Weighted clusters for the spin-1/2 XY model on the kagome lattice with centred triangles, J = (1, 1), Δ = 0

Spins 1/2 sit on the infinite kagome lattice with centred triangles. Its 2D cell has five sites (A1 to A3, B1, B2), and A2(0,1) is A2 shifted by (0,1) cells. Each cell's twelve bonds form two symmetry classes:
class 1, J₁ = 1: A1–A2, A1–A2(0,1), A1–A3, A1–A3(−1,1), A2–A3, A2–A3(−1,0) (making a connected net)
class 2, J₂ = 1: A1–B1, A1–B2(0,1), A2–B1, A2–B2, A3–B1, A3–B2(1,0) (spokes, making a connected net)
H = Σ J (SˣᵢSˣⱼ + SʸᵢSʸⱼ + Δ SᶻᵢSᶻⱼ) counts each bond once, with Δ = 0 and ħ = 1. Bound the ground-state energy per site, e.

Bounds are rounded outwards (lower ones down, upper ones up), and a tiny safety margin can shift even round values. Gaps and percentages come from the printed numbers.

Let t₁, t₂ be the means of ⟨SˣSˣ + SʸSʸ⟩ over each class and z₁, z₂ those of ⟨SᶻSᶻ⟩ over each class. Then e = 1.2 t₁ + 1.2 t₂. One bond splits by its total Sᶻ, with levels −0.5, 0.5, 0. Term by term, e ≥ −(12/5) × 0.5 = −1.2000.

Any state bounds e from above. These repeat a unit along the given cell vectors, perhaps with commuting or disjoint gates on top, so that interval arithmetic can evaluate them on the infinite lattice.
optimized unit | repeated by | e ≤
five unentangled spins | (1,0) (0,1) | −0.2 + 10⁻⁶
five spins with 12 commuting gates exp(−iθSᶻSᶻ), one a bond, in local axes | (1,0) (0,1) | −0.2715
one 15-site cluster | (1,1) (1,−2) | −0.2763
one 15-site cluster joined by three 4-site gates | (1,1) (1,−2) | −0.2889

For Anderson's cluster bound, spread one cell's total couplings, 6 for t₁, 6 for t₂, 0 for z₁ and 0 for z₂, over the matching terms in a cluster, to make an operator W. Averaged over its symmetry copies, ⟨W⟩ = 5e in the ground state, so e ≥ λ/5 for its lowest eigenvalue λ. The weights can be tuned, and other terms added with weights that cancel over equivalent places, since neither changes that average. These are six of 49 clusters tried with tuned weights, each the best trade-off of bound and simplicity in its size range, except V, picked as a weaker contrast:
I, B1 with its three neighbours and one further site: B1, A1, B2(0,1), A2, A3
II, A1 with its six neighbours: A1, B1, B2(0,1), A2, A3, A2(0,1), A3(−1,1)
III, B1 with its three neighbours and five further sites: B1, A1, B2(0,1), A2, A3, A2(0,1), A3(−1,1), B2, B2(1,0)
IV, a triangle with its seven neighbours and two further sites: A1, A3, B1, A2, B2(1,0), B2(0,1), A2(1,0), A2(0,1), A1(1,−1), A3(−1,1), B1(1,−1), B1(−1,1)
V, a class-1 hexagon with six of its twelve neighbours: A1, A3, A2(1,0), A1(1,0), A3(0,1), A2(0,1), B1, B1(1,0), B1(0,1), B2(1,0), B2(0,1), B2(1,1)
VI, A1 with its six neighbours and six further sites: A1, B1, A2, A3, B2(0,1), A2(0,1), A3(−1,1), B1(−1,1), A2(−1,1), A1(−1,1), B2, A3(−1,0), A1(0,−1)

The table has certified lower bounds on e, with the number of free weights in brackets. The gap is from a row's best bound to the best trial state's energy, relative to that energy's magnitude, 0.2889.
cluster | sites | bonds by class | equal weights | tuned weights | added pair terms | added four-site terms | gap | seconds
I | 5 | 3+4 | −0.4122 | −0.3782 (6) | none free | −0.3772 (9) | 31% | 0.1
II | 7 | 6+6 | −0.3415 | −0.3195 (4) | none free | −0.3194 (7) | 11% | 0.4
III | 9 | 6+8 | −0.4033 | −0.3195 (14) | −0.3190 (24) | not run | 10% | 1
IV | 12 | 9+11 | −0.3771 | −0.3173 (18) | −0.3168 (40) | not run | 9.7% | 6
V | 12 | 6+12 | −0.4282 | none free | none free | none free | 48% | 0.7
VI | 13 | 12+12 | −0.3367 | −0.3147 (20) | −0.3136 (54) | not run | 8.5% | 12
On VI, tuned weights close 46% of the gap from −0.3367 and added pair terms 2.3%. The 9 sites of III beat the 12 of V by 0.1092.

Number the sites of II from 1 to 7. Each row's terms share its weight evenly.
for | terms | equal weight | mean in a ground state of that W | tuned weight
t₁ | 1–4, 1–5, 1–6, 1–7 | 4 | −0.118 | 5.11
t₁ | 4–5, 6–7 | 2 | −0.167 | 0.89
t₂ | 1–2, 1–3 | 2 | −0.118 | 3.13
t₂ | 2–4, 2–5, 3–6, 3–7 | 4 | −0.167 | 2.87
z₁ | 1–4, 1–5, 1–6, 1–7 | 0 | −0.042 | 0.18
z₁ | 4–5, 6–7 | 0 | −0.083 | −0.18
z₂ | 1–2, 1–3 | 0 | −0.042 | 0.5
z₂ | 2–4, 2–5, 3–6, 3–7 | 0 | −0.083 | −0.5
Equal weights let t₂ be −0.167 on 2–4 but −0.118 on the equivalent 1–2. Tuning gives these two terms the weights 0.72 and 1.6, and both means become −0.164 in a mixture of the tuned W's lowest states. For total Sᶻ = 1/2, 3/2, 5/2, 7/2, W's lowest levels are −1.5977, −1.5927, −1.5980, 0.0000. With these rounded weights, interval Cholesky factorization proves W ≥ −1.5981, so e ≥ −0.3197. The table's −0.3195 comes from a separate certificate, with the weights tuned to seven decimals.

The best lower bound is the table's entry for VI with added pair terms, whose certificate isn't printed. So −0.3136 ≤ e ≤ −0.2889, which is 0.0889 to 0.1136 below the unentangled state's −0.2. Diagonalizing 15 sites with periods (1,1) (1,−2) gives an uncertified −0.3113.
uncertified mean | optimum of cluster VI | best trial state | difference × coefficient in e
t₁ | −0.1080 | −0.0940 | 0.0168
t₂ | −0.1533 | −0.1467 | 0.0079
z₁ | −0.0358 | −0.0265 | 0.0000
z₂ | −0.0673 | −0.0609 | 0.0000
The last column adds up to 0.0247, which is cluster VI's gap.

Retuning cluster IV, without added terms, at other values of Δ gives these bounds, beside its uncertified means:
Δ | e ≥ | t₁ | t₂ | z₁ | z₂
−0.6 | −0.3601 | 0.00 | 0.00 | 0.25 | 0.25
−0.4 | −0.2738 | −0.12 | −0.14 | −0.03 | −0.04
−0.2 | −0.2933 | −0.11 | −0.15 | −0.03 | −0.06
0.2 | −0.3435 | −0.10 | −0.16 | −0.04 | −0.07
0.4 | −0.3711 | −0.10 | −0.16 | −0.04 | −0.08
0.8 | −0.4293 | −0.10 | −0.16 | −0.05 | −0.08
Used as a trial state at another Δ, the original ground state has energy e + (1.2 z₁ + 1.2 z₂)(Δ), which can't be below that row's bound. Since e ≤ −0.2889, Δ = 0.8 gives 1.2 z₁ + 1.2 z₂ ≥ (−0.4293 + 0.2889)/0.8 ≥ −0.176 and Δ = −0.4 gives 1.2 z₁ + 1.2 z₂ ≤ (−0.2738 + 0.2889)/(−0.4) ≤ −0.037.